Certifying the spin gap of a C₁₂H₁₂ non-Kekulé diradical with one hexagon in the Hubbard model

The molecule is C₁₂H₁₂, with the SMILES [CH2]C=Cc1cccc(C([CH2])=C)c1. Its 12 carbons, numbered in that order, have one π orbital each, and the 12 bonds are 1–2–…–10, 4–12, 8–12 and 9–11. The Hamiltonian is H = −t Σ hᵢⱼ + U Σ nᵢ↑nᵢ↓, where hᵢⱼ = Σσ (c†ᵢσ cⱼσ + h.c.) hops along a bond. Here t = 1 and U = 6, so energies are in units of t.

For 12 π electrons in this finite lattice model, E(S) is the lowest energy with total spin S. Which spin lies lowest, and by how much?

Bounds are rounded outwards (lower ones down, upper ones up). Gaps and ratios come from the rounded numbers.

The Hückel levels are ±2.265, ±1.789, ±1.414, ±1, ±0.818 and 0 (twice), so 12 free electrons leave an open shell, with two in the two orbitals at 0. That level is spanned by |10⟩ − |11⟩ and 2|1⟩ − 2|3⟩ + |5⟩ − |7⟩ + |12⟩, which share no atom. Atoms 1, 3, 5, 7, 9 and 12 form one sublattice, against six in the other, so Lieb's theorem gives S = 0, but not the size of the gap. The table has the first four of the seven possible spins.

S | multiplets | free electrons | E(S) ≤ (Lanczos vector)
0 | 226,512 | −14.57 | −4.9405
1 | 382,239 | −14.57 | −4.9117
2 | 196,625 | −12.94 | −4.4572
3 | 44,044 | −10.94 | −3.6643

The trial states suggest Δ = E(1) − E(0) ≈ 0.0288, but a positive lower bound on Δ needs a lower bound on E(1) above −4.9405. We minimize ⟨H⟩ over moments for which ⟨A†B⟩ is a positive semidefinite matrix, and verify the dual solution in interval arithmetic. The sector enters as ⟨A†Z⟩ = 0 for Z = Σnᵢ − 12 and the total Sᶻ − S and S⁺, which annihilate a multiplet's top state. Moments are averaged over particle–hole conjugation and the symmetry (10↔11). Rung 0 draws A and B from 1, cᵢσ, nᵢ, nᵢ↑nᵢ↓, cᵢ↑cᵢ↓ and the spins Sᵢ, and each later rung adds a family, all together with adjoints, spin-rotated images and i ↔ j.

rung | added | moments | seconds | E(0) ≥ | E(1) ≥ | Δ ≥ | Δ ≤
0 | – | 265 and 469 | 0.3 | −14.5733 | −14.5733 | −9.6328 | 9.6616
1 | nᵢ↓cᵢ↑ on the 12 atoms | 346 and 636 | 0.5 | −6.2487 | −5.9618 | −1.0213 | 1.3370
2 | Sᶻᵢcⱼ↑ + S⁻ᵢcⱼ↓ on the 12 bonds | 644 and 1273 | 1.9 | −5.5048 | −5.3837 | −0.4432 | 0.5931
3 | Sᶻᵢcₖ↑ + S⁻ᵢcₖ↓ on the 15 pairs i, k two bonds apart | 1288 and 2633 | 11 | −5.2116 | −5.1727 | −0.2322 | 0.2999
4 | Sᵢ×Sⱼ on the 12 bonds | 1344 and 2818 | 14 | −5.2076 | −5.1679 | −0.2274 | 0.2959
5 | nᵢcⱼ↑ on the 12 bonds | 1996 and 4209 | 39 | −5.1988 | −5.1582 | −0.2177 | 0.2871

No rung proves Δ > 0: the last leaves 0.2465 between the bounds on E(1), which is 8.6 times the expected gap. The differences of each rung's two lower bounds, 0.2869, 0.1211, 0.0389, 0.0397 and 0.0406 from rung 1 on, are only estimates. At rung 2, a rotation-invariant mixture with only ⟨S²⟩ ≥ 2 has 644 moments and gives E(1) ≥ −5.5328, a loss of 0.1491. Keeping Sᶻ = 1 but dropping the condition on S⁺ gives −5.4092, a loss of 0.0255.

Some uncertified moments at rung 5, beside the symmetry-averaged trial states', are:

moment | S = 0, optimum | S = 0, trial | S = 1, optimum | S = 1, trial
⟨Sᶻ₁⟩ | 0.000 | 0.000 | 0.235 | 0.259
⟨Sᶻ₂⟩ | 0.000 | 0.000 | −0.092 | −0.126
⟨Sᶻ₃⟩ | 0.000 | 0.000 | 0.205 | 0.266
⟨Sᶻ₄⟩ | 0.000 | 0.000 | −0.050 | −0.088
⟨Sᶻ₅⟩ | 0.000 | 0.000 | 0.084 | 0.101
⟨Sᶻ₆⟩ | 0.000 | 0.000 | −0.020 | −0.051
⟨Sᶻ₇⟩ | 0.000 | 0.000 | 0.057 | 0.072
⟨Sᶻ₈⟩ | 0.000 | 0.000 | 0.004 | −0.020
⟨h₁₂⟩ | 0.883 | 0.923 | 0.870 | 0.898
⟨h₂₃⟩ | 0.795 | 0.704 | 0.795 | 0.731
⟨h₃₄⟩ | 0.739 | 0.676 | 0.696 | 0.631
⟨h₄₅⟩ | 0.739 | 0.718 | 0.755 | 0.741
⟨h₄,₁₂⟩ | 0.761 | 0.736 | 0.778 | 0.748
⟨h₅₆⟩ | 0.880 | 0.839 | 0.865 | 0.831
⟨h₆₇⟩ | 0.837 | 0.802 | 0.847 | 0.812
⟨h₇₈⟩ | 0.789 | 0.763 | 0.790 | 0.775
electrons per orbital at −1.000 | 1.550 | 1.505 | 1.545 | 1.507
electrons per orbital at −0.818 | 1.502 | 1.463 | 1.494 | 1.472
electrons per orbital at 0.000 | 1.000 | 1.000 | 1.000 | 1.000
electrons per orbital at 0.818 | 0.498 | 0.537 | 0.506 | 0.527

For other values of U the first rungs give these lower bounds on Δ.

U | E(0) ≤ | E(1) ≤ | difference | rung 1 | rung 2
1 | −11.988 | −11.984 | 0.004 | −0.125 | −0.057
2 | −9.838 | −9.825 | 0.013 | −0.406 | −0.166
4 | −6.759 | −6.733 | 0.026 | −0.883 | −0.376
8 | −3.844 | −3.818 | 0.026 | −0.982 | −0.423
16 | −2.000 | −1.984 | 0.016 | −0.651 | −0.264